Moment hierarchy for the transverse-field Ising ferromagnet on the square-octagon lattice with the short diagonals of its octagons, J = (−1, −1, −1), h = 5

Spins 1/2 with Pauli matrices X, Y, Z sit on the infinite square-octagon lattice with the short diagonals of its octagons. Its 2D cell has four sites (A1 to A4), and A4(1,0) is A4 shifted by (1,0) cells. Each cell's 14 bonds form three symmetry classes:
class 1, J₁ = −1: A1–A2, A1–A4(1,0), A2–A3, A3–A4(1,0) (making squares)
class 2, J₂ = −1: A1–A3(0,−1), A2–A4 (making dimers)
class 3, J₃ = −1: A1–A2(1,0), A1–A2(0,−1), A1–A4, A1–A4(1,−1), A2–A3(−1,0), A2–A3(0,−1), A3–A4, A3–A4(1,1) (short diagonals, making separate nets)
H = Σ J ZᵢZⱼ − h Σ Xᵢ counts each bond once, with h = 5. Bound the ground-state energy per site, e.

Bounds and proved ranges are rounded outwards (lower ends down, upper ends up). Gaps and percentages come from the printed numbers.

Let z₁, z₂, z₃ be the means of ⟨ZZ⟩ over each class and x that of ⟨X⟩ over the sites. Then e = −z₁ − 0.5 z₂ − 2z₃ − 5x. Squares give a first bound. Products are symmetrized, so that anticommuting strings cancel, and a string outside H is bounded by ±1.
Call A1 site 0 and A2, A4(1,0), A3(0,−1), A4, A2(1,0), A2(0,−1), A4(1,−1) sites 1 to 7, with T₁ = Z₀Z₁+Z₀Z₂, T₂ = Z₀Z₃, T₃ = Z₀Z₄+Z₀Z₅+Z₀Z₆+Z₀Z₇ and T₄ = X₀. For V = −1.23 + 0.11 T₁ + 0.12 T₂ + 0.11 T₃ + T₄,
  0 ≤ V² = 1.5129 − 0.2706 T₁ − 0.2952 T₂ − 0.2706 T₃ − 2.46 T₄ + 0.0121 T₁² + 0.0264 T₁T₂ + 0.0242 T₁T₃ + 0.22 T₁T₄ + 0.0144 T₂² + 0.0264 T₂T₃ + 0.24 T₂T₄ + 0.0121 T₃² + 0.22 T₃T₄ + T₄².
On average T₁ = 2z₁, T₂ = z₂, T₃ = 4z₃, T₄ = x, T₁² ≤ 4, T₁T₂ = 2z₃, T₁T₃ ≤ 6 + 2z₂, T₁T₄ = 0, T₂² = 1, T₂T₃ ≤ 2 + 2z₁, T₂T₄ = 0, T₃² ≤ 16, T₃T₄ = 0 and T₄² = 1, so −0.4884 z₁ − 0.2468 z₂ − 1.0296 z₃ − 2.46 x ≥ −2.9673.
Multiplying by 1.943 gives e ≥ −5.76547 + R, with the remainder R = −0.05104 z₁ − 0.02047 z₂ + 0.00052 z₃ − 0.22022 x (rounded away from zero). Since z₁ ≤ 1, z₂ ≤ 1, z₃ ≥ −1 and x ≤ 1, R ≥ −0.29225. So e ≥ −6.0578.

Any state bounds e from above. These repeat a unit along the given cell vectors, perhaps with commuting or disjoint gates on top, so that interval arithmetic can evaluate them on the infinite lattice.
optimized unit | repeated by | e ≤
four unentangled spins | (1,0) (0,1) | −5.2857
four spins with 14 commuting gates exp(−iθSᶻSᶻ), one a bond, in local axes | (1,0) (0,1) | −5.3280
one 16-site cluster | (2,−2) (1,1) | −5.3149
one 16-site cluster joined by four 4-site gates | (2,−2) (1,1) | −5.3272

The matrix ⟨P†Q⟩ over any list of operators is positive semidefinite in every state. A ground state averaged over symmetries keeps its energy, so entries can be equated under translations and 8 point operations, and many vanish or coincide by spin symmetries and time reversal. Optimizing over the remaining entries, or moments, is a semidefinite program, whose dual certificate is verified in interval arithmetic. The list is centred on A1, with 1 included, and reach is the sum of an operator's sites' distances from the centre, in bonds. For example, with A1, A2, A3(0,−1), A4 as sites 0 to 3, the matrix's real part includes
P \ Q | Z₀ | Z₁ | Z₂ | Z₃ | iY₀
Z₀ | 1 | z₁ | z₂ | z₃ | x
Z₁ | z₁ | 1 | z₃ | z₂ | 0
Z₂ | z₂ | z₃ | 1 | ⟨Z₂Z₃⟩ | 0
Z₃ | z₃ | z₂ | ⟨Z₂Z₃⟩ | 1 | 0
iY₀ | x | 0 | 0 | 0 | 1

rung | operators added (how many) | moments | e ≥ | relative gap to −5.3280 | uncertified z₁, z₂, z₃, x | seconds
1 | X, Y, Z to reach 1 (24); H's own bond strings to reach 1 (7) | 52 | −5.5026 | 3.3% | 0.46, 0.46, 0.46, 0.78 | <0.1
2 | X, Y, Z to reach 2 (72); H's own bond strings to reach 4 (57) | 377 | −5.4073 | 1.5% | 0.46, 0.47, 0.46, 0.76 | 0.2
3 | other Pauli strings on bonds to reach 2 (104) | 1167 | −5.3737 | 0.86% | 0.43, 0.44, 0.43, 0.77 | 1
4 | X, Y, Z to reach 6 (504); H's own bond strings to reach 6 (129) | 4463 | −5.3521 | 0.45% | 0.44, 0.45, 0.44, 0.76 | 54

Starting from rung 3's −5.3737, each group of operators is either dropped or extended by one shell, and the extensions' gains were used to choose rung 4:
operators | e ≥ if dropped | next reach (how many) | moments | e ≥ if extended
X, Y, Z | −5.4461 | 3 (144) | 1630 | −5.3601
H's own bond strings | −5.3739 | 5 (111) | 1663 | −5.3736
other Pauli strings on bonds | −5.4073 | not run | – | –
Dropping X, Y, Z costs most, 0.0724 or 158% of that rung's gap. Of the extensions that were run, that of X, Y, Z gains most, 0.0136 or 30% of that rung's gap.

Rung 4 raises the −6.0578 worked out above to −5.3521, with a separate certificate that isn't printed. So −5.3521 ≤ e ≤ −5.3280, which is 0.0423 to 0.0664 below the unentangled state's −5.2857. Quantum Monte Carlo on 1024 sites at temperature 1/10 gives an uncertified −5.3327 ± 0.0013. Minimizing and maximizing a mean under rung 3 and e ≤ −5.3280 bounds it too.
symmetry-averaged mean | rung 4, uncertified | best trial state | proved range
z₁ | 0.441 | 0.450 | 0.243 to 0.598
z₂ | 0.446 | 0.454 | 0.240 to 0.605
z₃ | 0.436 | 0.448 | not run
x | 0.763 | 0.751 | 0.649 to 0.891
ZZ on A1–A3 (2 steps) | 0.413 | not run | 0.181 to 0.595
ZZ on A1–A1(1,0) (2 steps) | 0.403 | not run | 0.179 to 0.588
ZZ on A1–A2(−1,0) (3 steps) | 0.389 | not run | 0.172 to 0.588
ZZ on A1–A4(0,1) (3 steps) | 0.387 | not run | not run
ZZ on A1–A3(0,1) (4 steps) | 0.382 | not run | not run

At other values of h, rung 3 and a state with commuting gates, its repeating unit and angles chosen afresh for each row, give these bounds, beside the rung's uncertified means:
h | e ≥ | e ≤ | relative gap | z₁ | z₂ | z₃ | x | ZZ on A1–A3
2 | −3.7889 | −3.7866 | 0.061% | 0.92 | 0.92 | 0.92 | 0.29 | 0.92
3 | −4.1572 | −4.1479 | 0.22% | 0.81 | 0.81 | 0.81 | 0.45 | 0.80
4 | −4.6836 | −4.6593 | 0.52% | 0.64 | 0.65 | 0.64 | 0.61 | 0.63
6 | −6.2201 | −6.1678 | 0.85% | 0.22 | 0.23 | 0.21 | 0.91 | 0.17
7 | −7.1619 | −7.1392 | 0.32% | 0.13 | 0.13 | 0.12 | 0.96 | 0.07
9 | −9.1135 | −9.1061 | 0.081% | 0.08 | 0.08 | 0.07 | 0.98 | 0.03